Delsarte–Yudin bounds for 78 axes on ℝP¹² with the Coulomb repulsion 1/r

N = 78 undirected axes in ℝ¹³ act as classical particles. Two at an angle θ have the distance r = sin θ. The energy E sums 1/r over all 3003 pairs, and E₀ is its minimum.

Bounds are rounded outwards (lower ones down, upper ones up). Gaps come from the printed bounds.

With t = cos²θ, a pair has f(t) = 1/(1 − t)^(1/2). The zonal polynomials of ℝP¹² are P₁ = (13t − 1)/12, P₂ = (85t² − 30t + 1)/56, P₃ = (2261t³ − 1615t² + 255t − 5)/896, P₄ = (10925t⁴ − 12236t³ + 3990t² − 380t + 5)/2304, … By the addition theorem, each structure factor S_k = 1 + (1/39) Σ_pairs P_k(t) is a sum of squares. For h = Σ c_k P_k,
E = 3042 c₀ − 39 h(1) + Σ_pairs (f − h) + 39 Σ_(k≥1) c_k S_k,
so E₀ ≥ 3042 c₀ − 39 h(1) if h ≤ f and c₁, c₂, … ≥ 0.

Where should h touch f? The uniform moments are ⟨t^j⟩ = 1/13, 1/65, … If S₁ to S_m vanished, a particle's 77 partners would have Σ t^j = 78⟨t^j⟩ − 1 = 5, 1/5, … up to j = m. Rule m, the Gauss or Radau quadrature for these sums, puts w partners at each root t of a polynomial. As f's derivatives are nonnegative, its Hermite interpolant there is an h ≤ f. Each has c_k ≥ 0, and proves E₀ ≥ 39 Σ w f. The last column is the rule's own 1 + Σ w P_(m+1)(t), which no real configuration can make negative. All entries are calculated from the unrounded t and w.
m | polynomial | t (w) | f(t) | lower bound | S_(m+1)
1 | 77t − 5 | 0.065 (77) | 1.034 | 3105.52 | 0.19
At m = 2 the rule needs w = −48 at t = 0. Rule 1 has S₃ = 1.5, S₄ = 0.80, S₅ = 1.1, S₆ = 0.98, S₇ = 1.0, and nothing negative up to k = 12, so by duality those degrees add nothing.

The tangent at t = 0.06 is, to 6 decimals,
h = 1.031421 + 0.548628(t − 0.06)
= 0.998504 + 0.548628t
= 1.040706 + 0.506426 P₁.
Here f − h = (t − 0.06)² f⁽²⁾(ξ)/2 ≥ 0, h(1) = 1.547132 and E₀ ≥ 3105.4.

The best of 1000 numerical descents has, numerically, 32 kinds of site, with t from 0.0001 to 0.194. Its verified energy gives 3105.52 ≤ E₀ ≤ 3106.59. Random positions average 3142.45, so the correlation energy (the amount that the upper bound saves) is 35.86. Relative to the correlation energy, the gap is 3.0% at degree 1.

Of the remaining gap of 1.07, Σ (f − h) supplies 98.2% (all shares are uncertified, and from unrounded values). Here the trial's pairs are assigned to the relaxed optimum's nearest shell in t:
r | partners, relaxed | partners, trial | share of gap
0.967 | 77.0 | 77 | 98.2%
The S_k supply 1.8%. Forbidding P_k at degree 1 adds the last column to the relative gap. A 0 means zero within the solvers' tolerance.
k | c_k | relaxed S_k | trial S_k | share of gap | loss
1 | 0.510 | 0 | 0.00097 | 1.8% | 286%

No slack term can exceed the gap, so a ground state has every r ≥ 0.39 (by interval bounds on the last f − h; the trial's least is 0.898) and S₁ ≤ 1.07/(39c₁) ≤ 0.054.